TM gap above band 6 of a centred rectangular photonic crystal of round rods, with plane group c2mm

Light in the plane of an infinite crystal obeys −∇²E = (2πν)² εE, for the field perpendicular to the plane, where ν is 1 over the vacuum wavelength. The cell is spanned by perpendicular vectors of lengths 1 and 0.8, with the extra translation (1/2, 1/2). With centres in fractional coordinates, ε = 9 in discs of radius 0.06 centred at (0.1, 1/4), (0.1, 3/4), (0.4, 1/4) and (0.4, 3/4); ε = 9 in discs of radius 0.05 centred at (0.2, 1/2) and (0.3, 0); and ε = 1 elsewhere. Bound max ν₆(k) and min ν₇(k) over the Brillouin zone.

Bounds, including that on |k|, are rounded outwards (lower ones down, upper ones up). So are the percentages that bound gap/midgap, which come from the printed bounds on ν.

Wave vectors are listed in the reciprocal basis, so exp(2πi G·r) is periodic for integers G = (h, j) with h + j even, and |G|² = h² + 1.5625j². The discs fill f = 8×π×0.06²/0.8 ≈ 0.1131 and 4×π×0.05²/0.8 ≈ 0.03927 of the cell. So ε has mean 2.219 and Fourier coefficients 8 × Σ f F S, where F = 2J₁(x)/x at x = 2π|G| × radius, and S is the mean of exp(−2πi G·r) over the centres. These are the first few, with each entry calculated from unrounded values:

G | G² | x | F | S | coefficient
(1, 1) | 2.5625 | 0.60, 0.50 | 0.955, 0.969 | 0, −0.309 | −0.094
(2, 0) | 4 | 0.75, 0.63 | 0.931, 0.951 | 0.309, −0.809 | 0.018
(0, 2) | 6.25 | 0.94, 0.79 | 0.893, 0.925 | −1, 1 | −0.517
(2, 2) | 10.25 | 1.21, 1.01 | 0.829, 0.879 | −0.309, −0.809 | −0.455
(3, 1) | 10.5625 | 1.23, 1.02 | 0.824, 0.875 | 0, 0.809 | 0.222
(1, 3) | 15.0625 | 1.46, 1.22 | 0.755, 0.825 | 0, −0.309 | −0.080
(4, 0) | 16 | 1.51, 1.26 | 0.741, 0.815 | −0.809, 0.309 | −0.464

Write [g] for a function's matrix in the kept plane waves. Ritz's method, with [ε], gives upper bounds. By Cauchy–Schwarz, multiplication by a positive g is at least the operator that is [1/g]⁻¹ on those waves and 0 on the rest. Apply that to g = c − ε, with a constant c > 9. The omitted waves then decouple and see ε = c. So replacing [ε] by c − [1/g]⁻¹ gives lower bounds, so long as each omitted wave has |k + G|² ≥ cν².

Symmetry and time reversal leave 1/4 of the zone, a quadrilateral with corners Γ = (0, 0), (1, 0), (1, 9/50) and (0, 41/50). There |k| ≤ 1.025, so c = (least omitted |G| − 1.025)²/1.74², rounded down, serves up to ν = 1.74. Where a coarse search puts the edges:

waves | next G² | c | ν₆ at (1, 0) | ν₇ at Γ | time
17 | 15.0625 | 2.69 | ≤ 1.371, no lower bound | ≤ 1.509, no lower bound | 5 ms
41 | 36 | 8.17 | ≤ 1.269, no lower bound | ≤ 1.488, no lower bound | 6 ms
131 | 104 | 27.7 | [1.210, 1.230] | [1.438, 1.457] | 41 ms
349 | 281 | 81.8 | [1.2239, 1.2278] | [1.4511, 1.4547] | 0.4 s

With 349 waves, the symmetry points and corners have:

k | vacuum ν² | ν₆ | ν₇
Γ | 0, 41/16 (×4), 4 (×2) | [1.118, 1.123] | [1.451, 1.455]
(1/2, 1/2) | 0.64 (×2), 2.64 (×2), 3.77 (×2), 5.77 (×2) | [1.158, 1.163] | [1.584, 1.589]
(1, 0) | 1 (×2), 25/16 (×2), 89/16 (×4) | [1.223, 1.228] | [1.634, 1.639]
(1, 9/50) | 1.05 (×3), 2.18, 5.05 (×2), 6.18 (×4) | [1.216, 1.221] | [1.624, 1.629]

The quadratic form is convex in k. So on a triangle, the top Ritz value in the centre's six lowest states is greatest at a corner, and bounds ν₆ from above. Five triangles give ν₆ ≤ 1.2501:

corners | its ν there
Γ, (1/2, 9/100), (1/2, 1/2) | 1.1556, 1.2057, 1.2107
Γ, (1/2, 1/2), (0, 41/100) | 1.1670, 1.2092, 1.1604
Γ, (1, 0), (1, 9/50) | 1.2009, 1.2501, 1.2479
(0, 41/100), (1/2, 1/2), (0, 41/50) | 1.1672, 1.1788, 1.2494
(1/2, 9/100), (1, 9/50), (1/2, 1/2) | 1.2153, 1.2425, 1.1843

For ν₇, take the lower-bound form, replace it by its tangent in k at the centre, and add a large penalty, of rank six, on its own six lowest states there. The least eigenvalue is then at most ν₇², and concave in k, so it's least at a corner. Five triangles give ν₇ ≥ 1.3307, as the worst cell keeps the better bound that the same test gave on a larger cell, from which it was cut:

corners | its ν there | bound kept from a larger cell
Γ, (1/2, 1/2), (0, 41/100) | 1.3735, 1.5399, 1.5189 | –
Γ, (1, 0), (1/2, 9/100) | 1.3462, 1.5843, 1.5400 | –
Γ, (1, 9/50), (1/2, 1/2) | 1.3176, 1.5634, 1.5395 | 1.3307 on Γ, (1, 9/50), (0, 41/50)
(0, 41/100), (1/2, 1/2), (0, 41/50) | 1.5159, 1.5473, 1.5832 | –
(1/2, 9/100), (1, 0), (1, 9/50) | 1.5160, 1.6259, 1.6157 | –

Now bisect the worst cell repeatedly, each half keeping its parent's bound if that is better.

triangles | max ν₆ ≤ | min ν₇ ≥ | gap/midgap ≥ | time
2 + 2 | 1.3357 | 1.2795 | not proved | 0.2 s
5 + 5 | 1.2501 | 1.3307 | 6.2% | 0.6 s
20 + 20 | 1.2299 | 1.4458 | 16.1% | 2.5 s
80 + 80 | 1.2278 | 1.4511 | 16.6% | 8.8 s

So 1.2278 < ν < 1.4511 has no TM mode. Conversely ν₆ ≥ 1.2239 at (1, 0) and ν₇ ≤ 1.4547 at Γ, which encloses both edges and limits the ratio to 17.3%. Before rounding, the cutoff's uncertainty in those two levels makes up nearly all of the enclosures' combined width. Those two Ritz states hold 92% and 32% of their electric energy where ε = 9.

With 143 waves and other sizes:

radius | max ν₆ | min ν₇
0.045, 0.035 | [1.410, 1.458] | [1.554, 1.575]
0.055, 0.045 | [1.261, 1.292] | [1.479, 1.504]
0.065, 0.055 | [1.153, 1.178] | [1.375, 1.403]
0.075, 0.065 | [1.078, 1.097] | [1.252, 1.283]

Raising ε anywhere lowers every frequency, so 1.292 < ν < 1.375 stays free of TM modes even if each radius errs independently by up to 0.005.